Closed-form bounds for a C₂₁H₁₅ radical with four hexagons in the Hubbard model

The molecule is C₂₁H₁₅, with the SMILES C=Cc1ccc(C2=C[CH]c3cccc4cccc2c34)cc1. Its 21 carbons, numbered in that order, have one π orbital each, and the 24 bonds are 1–2–…–19, 20–21, 3–21, 6–20, 7–18, 10–19 and 14–19. The Hamiltonian is H = −t Σ hᵢⱼ + U Σ nᵢ↑nᵢ↓, where hᵢⱼ = Σσ (c†ᵢσ cⱼσ + h.c.) hops along a bond. Here t = 1 and U = 8, so energies are in units of t.

We bracket E₀, the lowest energy of this finite lattice model with 21 π electrons, from the bond graph and its spectrum. Working figures are rounded, while bounds come from interval arithmetic.

Bounds are rounded outwards (lower ones down, upper ones up), and working figures to the nearest. Gaps and percentages come from the printed bounds, and a percentage after “at least” is rounded down.

The graph is bipartite, with the 11 atoms 1, 3, 5, 7, 9, 11, 13, 15, 17, 19 and 20 on one sublattice and 10 on the other, so by Lieb's theorem the ground state has spin 1/2. Its adjacency matrix A has one zero eigenvalue, and the others are ±x, where y = x² solves y¹⁰ − 24y⁹ + 242y⁸ − … + 252 = 0. So x = 2.50500, 2.20317, 1.84613, 1.73205, 1.43956, 1 (four times) and 0.62487. Dropping the repulsion gives E₀ ≥ −2Σx ≥ −28.702.

At half filling the repulsion equals 4Σ(nᵢ − 1)². Shared equally among each atom's bonds, it leaves 24 dimers, whose lowest states are singlets at w/2 − √(w²/4 + 4), with w the mean of 8/degree over the two ends.

degrees | bonds | w | energy ≥
1 and 2 | 1 | 6 | −0.6056
2 and 2 | 7 | 4 | −0.8285
2 and 3 | 11 | 10/3 | −0.9368
3 and 3 | 5 | 8/3 | −1.0704

These add up to −22.0619. Give each atom all of its repulsion and half of each hop. Its d neighbours act as one orbital with hopping √d/2, so that star's lowest energy is 2 − √(4 + d). With one of degree 1, 13 of degree 2 and seven of degree 3, E₀ ≥ −0.2361 − 13×0.4495 − 7×0.6458 = −10.6002.

Langer and Mattis's bound splits H − 42 by spin, into two copies of Tσ + 2Σsᵢ(nᵢσ − ½), where Tσ is one spin's hopping and sᵢ = 2nᵢ,−σ − 1 = ±1 is conserved. With s the diagonal matrix of those signs, each is at least −½tr√(A² + 4 − 2(As + sA)). Changing sign on one sublattice reverses only the last term, so by concavity it can be dropped:
E₀ ≥ 42 − tr√(A² + 4) ≈ 42 − 2(3.20547 + 2.97556 + 2.72180 + 2.64575 + 2.46421 + 4×2.23607 + 2.09534) − 2 = −10.10482, and the certified bound is E₀ ≥ −10.105.

For upper bounds, let the two spins fill the negative levels of −A with opposite staggered potentials ±Δ. At Δ = 3.7, with ω = √(x² + Δ²), each eigenvalue ±x contributes −x²/ω to the hopping energy and Δ/ω to the total staggered moment.

x | eigenvalues | ω | x²/ω | Δ/ω
2.50500 | 2 | 4.46822 | 1.40437 | 0.82807
2.20317 | 2 | 4.30627 | 1.12718 | 0.85921
1.84613 | 2 | 4.13500 | 0.82423 | 0.89480
1.73205 | 2 | 4.08534 | 0.73433 | 0.90568
1.43956 | 2 | 3.97018 | 0.52197 | 0.93195
1.00000 | 8 | 3.83275 | 0.26091 | 0.96536
0.62487 | 2 | 3.75239 | 0.10406 | 0.98604
0.00000 | 1 | 3.70000 | 0.00000 | 1.00000

The hopping energy is −11.51956, and the moment per atom is m = 0.930209. Each atom's double occupancy is (1 − mᵢ²)/4, and uneven moments only lower the total, so this spin-density wave's repulsion is at most 42(1 − m²) ≈ 5.65787, and E₀ ≤ −5.861. A self-consistent unrestricted determinant reaches −5.871, with |n↑ − n↓| = 0.97 (1), 0.94 (2, 4, 5, 8, 9, 11, 12, 13, 15, 16, 17, 20, 21) and 0.91 (3, 6, 7, 10, 14, 18, 19) on the atoms in brackets.

A product of singlets puts the six-electron ground state on the hexagons {3, 4, 5, 6, 20, 21} and {7, 8, 9, 10, 18, 19} (at most −2.0481 each) and the two-electron one on 1–2, 12–13, 14–15 and 16–17 (4 − √20 = −0.4721 each), and leaves one electron on atom 11. The other eight bonds average to zero, so E₀ ≤ −5.984.

With the product of singlets, −10.105 ≤ E₀ ≤ −5.984, a gap of 69% of that state's binding energy from separate atoms. A matrix-product state of bond dimension 200 reaches −7.589, so at least 38% of that gap is on the upper side. Redoing the closed-form constructions at other U gives:

U | E₀ ≥ | ≤ spin-density wave | ≤ product of singlets | gap to the best of these
0.5 | −26.331 | −26.082 | −21.612 | 0.95%
1 | −24.210 | −23.470 | −19.448 | 3.2%
2 | −20.651 | −18.308 | −15.763 | 13%
4 | −15.611 | −11.028 | −10.651 | 42%
16 | −5.686 | −2.982 | −3.105 | 83%